CH₃ torsion in 2-methylfuran: the A–E splitting

The CH₃ group of 2-methylfuran (SMILES Cc1ccco1) turns about its C–C bond. In cm⁻¹, on 2π-periodic functions,

H = −5.58 d²/dφ² + V, V = 365(1 − cos 3φ)/2 − 12(1 − cos 6φ)/2.

V was fitted to MP2/def2-TZVP energies along a relaxed scan, and F = 5.58 comes from the reduced moment of inertia; the rounded numbers define H.

H mixes the waves exp(imφ) only within a class of m modulo 3. Let E_A and E_E be the lowest levels for m ≡ 0 and m ≡ 1, and bound δ = E_E − E_A. All claims are about this model, not about experiment.

Bounds, including derived ones, are rounded outwards (lower ones down, upper ones up). Widths, ratios and the difference of two Ritz values come from the printed numbers.

With c = cos 3φ, V = 170.5 − 182.5c + 12c² ≥ 0. The positive function exp(bc) has local energy Hψ/ψ = V + 50.22(bc − b²(1 − c²)). At b = 1.14 that is 105.2341 − 125.2492c + 77.26591c², least at c = 0.811, so by Barta's inequality both levels are at least 54.47.

In plane waves the diagonal is 5.58m² + 176.5, and m is coupled to m ± 3 by −91.25 and to m ± 6 by 3. For E_E keep the 3 waves m = −2, 1, 4, whose diagonal entries are 198.82, 182.08, 265.78. The lowest eigenvector of this block is about (0.547, 0.759, 0.353), and gives E_E ≤ 74.1.

Since V ≥ 0 and E_E ≤ 74.1, on the omitted waves H − E_E is at least the diagonal matrix 5.58m² − 74.1, which is 65.4 at m = −5, 199.32 at m = 7, 283.02 at m = −8 and 483.9 at m = 10, and larger beyond. Eliminating them (a Schur complement) therefore takes at most Σₘ H_am H_mb/(5.58m² − 74.1) from the block, as a matrix in a and b. The corners lose 91.25²/65.4 + 3²/283.02 = 127.35 at m = −2 and 91.25²/199.32 + 3²/483.9 = 41.793 at m = 4; the off-diagonal entries beside them lose −4.19 and −1.37, and the diagonal loses 0.183 at m = 1. With 14.3 subtracted from its diagonal, the lowered block has the positive pivots 57.17, 35.01, 1.7. So E_E ≥ 14.3.

Keeping more waves of least |m| in each class gives:

waves | E_A | E_E | δ | width/final δ | time
1 | ≤ 176.5 | ≤ 182.1 | no bound | – | 2 ms
3 | [44.6, 71.4] | [14.3, 74.1] | [−58, 30] | 3900 | 10 ms
5 | [60.80, 61.38] | [60.5, 61.8] | [−0.9, 1.0] | 85 | 20 ms
7 | [60.9861, 60.9910] | [61.006, 61.021] | [0.015, 0.035] | 0.89 | 30 ms
9 | [60.9870618, 60.9870717] | [61.009522, 61.009570] | [0.022450, 0.022509] | 0.0026 | 40 ms
11 | [60.98706312, 60.98706313] | [61.00952934, 61.00952937] | [0.02246621, 0.02246625] | 1.8×10⁻⁶ | 70 ms

With 1 wave the omitted floor, 50.22 at |m| = 3, is not above the rounded upper bound 176.5, so E_A has no Schur bound. Barta's bound misses E_A by 6.5, or 290 times δ, and the Schur bound overtakes it with 5 waves. The two levels' brackets separate with 7 waves. The difference of two Ritz values is no bound: with 5 waves it is 0.42. For 2-methylfuran the splitting is 673.52 to 673.53 MHz, 0.00403 of the free rotor's value 5.58 cm⁻¹.

Changing one thing at a time:

change | waves | E_A | δ | lower end/0.02246621
CD₃ (F = 2.95) | 13 | [44.822, 44.823] | [0.0003722, 0.0003724] | 0.0166
CT₃ (F = 2.07) | 15 | [37.705, 37.706] | [2.064×10⁻⁵, 2.065×10⁻⁵] | 0.000919
cos 6φ term dropped | 11 | [64.370, 64.371] | [0.0201625, 0.0201636] | 0.897
coefficient 365 lowered to 310 | 11 | [55.444, 55.445] | [0.04591, 0.04592] | 2.04
coefficient 365 raised to 420 | 11 | [66.098, 66.099] | [0.01146, 0.01147] | 0.510

Without the term in cos 6φ H is Mathieu's operator with q = 365/50.22 ≈ 7.26802. The deep-well formula 301.32·√(2/π)·q^(3/4)·exp(−4√q) gives 0.02207, which is 1.09 times the certified 0.0201625.

Gaps and ratios use the printed bounds unless stated. Intermediate decimals and uncertified values are each rounded from full precision. The final splitting is the row with 11 waves.